Local energies of the spin-1 Heisenberg dimerized J₁–J₂ chain with a staggered field along z

Each cell n ∈ ℤ has spins aₙ and bₙ of length 1 (ħ = 1), and

H = Σₙ [aₙ·bₙ + 2 bₙ·aₙ₊₁ − 0.5 (aₙ·aₙ₊₁ + bₙ·bₙ₊₁) + 0.25 aᶻₙ − 0.25 bᶻₙ].

Bound the ground-state energy per cell, e, by Barta's inequality with Jastrow functions.

Bounds are rounded outwards (lower ones down, upper ones and ⟨H⟩ up). Gaps come from the printed bounds.

Turning every aₙ by π about z leaves no positive off-diagonal element. The ground state is then nonnegative, so for any ψ > 0, e is an average of the local energy Hψ/ψ per cell over configurations, and at least its minimum. For spins of length s and z component m, put ψ = φ Π √binomial(2s, s + m). A step from m to m ± 1 then contributes s ∓ m in place of a square root. A pattern lists the sites in the order a₁, b₁, a₂, … and repeats. In patterns, +, 0 and − are m = 1, 0 and −1.

For φ = 1 the local energy is 2 on ++, −3.75 on +0, −9.5 on +−, −4.25 on 0+, −10.5 on −+ and −7.375 on 0+−+, and a search of all patterns finds nothing lower than −10.5.

For φ = Πₙ u^(bᶻₙ) v^((aᶻₙ)² + (bᶻₙ)²), lowering aᶻₙ and raising bᶻₙ multiplies φ by u v^(−2aᶻₙ + 2bᶻₙ + 2); lowering bᶻₙ and raising aᶻₙ₊₁, by u⁻¹ v^(−2bᶻₙ + 2aᶻₙ₊₁ + 2); lowering aᶻₙ and raising aᶻₙ₊₁, by v^(−2aᶻₙ + 2aᶻₙ₊₁ + 2); lowering bᶻₙ and raising bᶻₙ₊₁, by v^(−2bᶻₙ + 2bᶻₙ₊₁ + 2) (with the values before the move).

pattern | local energy | at u = 7/6, v = 4/3
++ | 2 | 2.0000
+0 | −0.25 − 0.5v² − 3u | −4.6389
+− | −3.5 − 6uv⁻² | −7.4375
0+ | −0.75 − 3u⁻¹ − 0.5v² | −4.2103
00 | −1.5(u⁻¹v² + uv²) − v² | −7.1746
−+ | −4.5 − 6u⁻¹v⁻² | −7.3929

Each piece of the local energy depends on at most three consecutive spins, so a configuration is a path through overlapping words, and the lowest is a cycle. The table shows a few, including the lowest from a search of them all, the pattern +−, so e ≥ −7.4375.

For φ = Πₙ u^(bᶻₙ) v^(aᶻₙbᶻₙ) w^(bᶻₙaᶻₙ₊₁), lowering aᶻₙ and raising bᶻₙ multiplies φ by u v^(aᶻₙ − bᶻₙ − 1) w^(−bᶻₙ₋₁ + aᶻₙ₊₁); lowering bᶻₙ and raising aᶻₙ₊₁, by u⁻¹ v^(−aᶻₙ + bᶻₙ₊₁) w^(bᶻₙ − aᶻₙ₊₁ − 1); lowering aᶻₙ and raising aᶻₙ₊₁, by v^(−bᶻₙ + bᶻₙ₊₁) w^(−bᶻₙ₋₁ + bᶻₙ); lowering bᶻₙ and raising bᶻₙ₊₁, by v^(−aᶻₙ + aᶻₙ₊₁) w^(−aᶻₙ₊₁ + aᶻₙ₊₂).

pattern | local energy | at u = 9/7, v = 3/4, w = 3/5
++ | 2 | 2.0000
+0 | −0.75 − uw − 2uv | −3.4500
+− | −3.5 − 2uvw² − 4uv²w | −5.9300
0+ | −1.25 − u⁻¹w − 2u⁻¹v | −2.8833
00 | −1 − 0.5(u⁻¹v⁻¹ + uv⁻¹) − u⁻¹w⁻¹ − uw⁻¹ | −5.8148
−+ | −4.5 − 2u⁻¹vw² − 4u⁻¹v²w | −5.9700
++−− | −2(u⁻¹v⁻²w + v⁻²w² + uv⁻²w) | −5.6821

With words of five spins, the search finds no cycle below the pattern −+, so e ≥ −5.97.

A matrix-product state of bond dimension 32 gives e ≤ −5.441. Each row below optimizes one factor for every product of z components of its type, but for the conserved total, whose factor affects only ⟨H⟩ and is tuned for that. Distances count places in the order above. The factors printed above were simplified, so a row of the same type can do better. A gap is the distance to −5.441 as a fraction of |e| ≈ 5.441.

products | factors | e ≥ | gap | some lowest patterns | ⟨H⟩ in ψ | time without ⟨H⟩
one site | 3 | −7.337 | 35% | +−, 00, −+ | −3.716 | 0.01 s
pairs, distance ≤ 1 | 5 | −5.893 | 8.3% | +−, 00, −+ | −4.949 | 0.01 s
pairs, distance ≤ 2 | 7 | −5.871 | 7.9% | +−, 00, −+ | −4.934 | 0.04 s
pairs, distance ≤ 3 | 9 | −5.711 | 5.0% | 00, −+, ++−− | −5.043 | 0.4 s
degree ≤ 4, distance ≤ 1 | 11 | −5.812 | 6.8% | +−, 00, −+ | −4.968 | 0.04 s
degree ≤ 4, distance ≤ 2 | 27 | −5.716 | 5.1% | +−, 00, −+ | −4.985 | 0.2 s

So local energies and that state give −5.711 ≤ e ≤ −5.441. The lower bound comes from the optimized factors of the row “pairs, distance ≤ 3”, by a separate certificate that is not printed. For comparison, locally translation-invariant density matrices on six spins give e ≥ −5.520 (1 s), a gap of 0.079, which is 3.4 times narrower than the 0.270 of local energies. Altogether, with those density matrices, −5.520 ≤ e ≤ −5.441.